Casimir bounds for Fe₄ as a sulfide-bridged chain

Sites 1, 2 are Fe²⁺ (s = 2); sites 3, 4 are Fe³⁺ (s = 5/2). H = Σ J Sᵢ·Sⱼ over 3 bonds (model values, cm⁻¹):
J = 200 on 2–3, 3–4
J = 150 on 1–2
Bound E₀, the lowest of its 900 energies, by splitting H into solvable pieces.

Bounds are rounded outwards (lower ones down, upper ones up). Gaps, the slack and its shares come from the printed numbers.

If H is a sum of pieces, E₀ is at least the sum of their lowest eigenvalues. S(A) sums the spins on the sites A, so S(A)² = Σ s(s+1) + 2Σ Sᵢ·Sⱼ. Two such spins of sizes a and b, coupled to c (written a ⊗ b → c), have S(A)·S(B) = [c(c+1) − a(a+1) − b(b+1)]/2.

Minimizing each bond, E₀ ≥ −150×2×(2 + 1) − 200×2×(5/2 + 1) − 200×(5/2)×(5/2 + 1) = −4050. That would need S₂·S(1,3) = −6 − 7 = −13, below its minimum −11.

A star is a site with some of its neighbours. A linear program shares the couplings among stars:
  200 S₃·S(2,4) ≥ −200×(5/2)×(9/2 + 1) = −2750
  150 S₁·S₂ ≥ −150×2×(2 + 1) = −900
So E₀ ≥ −2750 − 900 = −3650.

Any state's mean energy bounds E₀ from above. A collinear state with 2, 4 down satisfies every bond and gives −1250 − 1000 − 600 = −2850. In a coupled state Sᵢ acts as gᵢS(A) (projection theorem), with g = 1 at first. Joining A to B adds the energy K times the product S(A)·S(B), where K = Σ J gᵢgⱼ over the bonds between them:
  Align S(1,3) to 9/2: g = 4/9 for s = 2 and 5/9 for s = 5/2.
  Align S(2,4) to 9/2: g = 4/9 for s = 2 and 5/9 for s = 5/2.
  S(1,3) with S(2,4), 9/2 ⊗ 9/2 → 0: product (0 − 24.75 − 24.75)/2 = −24.75, K = 150×(4/9)×(4/9) + 200×(4/9)×(5/9) + 200×(5/9)×(5/9) = 3800/27, energy −10450/3.
So E₀ ≤ −10450/3, with S = 0.

method | certified E₀ | relative gap to −3512.0
3 bonds | ≥ −4050.0 | 15%
+ 2 stars | ≥ −3650.0 | 3.9%
+ mixtures of S(A)², S(B)², S(A)·S(B) (<0.1 s) | ≥ −3650.0 | 3.9%
SDP, ⟨O†O⟩ ≥ 0 for O linear in the spins (6 moments, <0.1 s) | ≥ −4099.2 | 17%
SDP, O quadratic (27 moments, <0.1 s) | ≥ −3514.2 | 0.063%
collinear | ≤ −2850.0 | 19%
coupled | ≤ −3483.3 | 0.82%
diagonalization (blocks ≤ 20, <0.1 s) | −3512.1 to −3512.0 | 0

Uncertified ⟨Sᵢ·Sⱼ⟩ in the ground state (coupled state in brackets): −5.23 (−4.89) on 1–2, −5.66 (−6.11) on 2–3, −7.98 (−7.64) on 3–4. The last split's slack, −3512 + 3650 = 138, divides among its pieces by how far their means in that state (from unrounded correlations) exceed their minima:
piece | mean | minimum | share
150 S₁·S₂ | −784 | −900 | 84%
200 S₃·S(2,4) | −2728 | −2750 | 16%

Diagonalization finds S = 0 for the ground state. It puts other total spins, led by 1, above −3432.9, so at least 79.1 cm⁻¹ higher.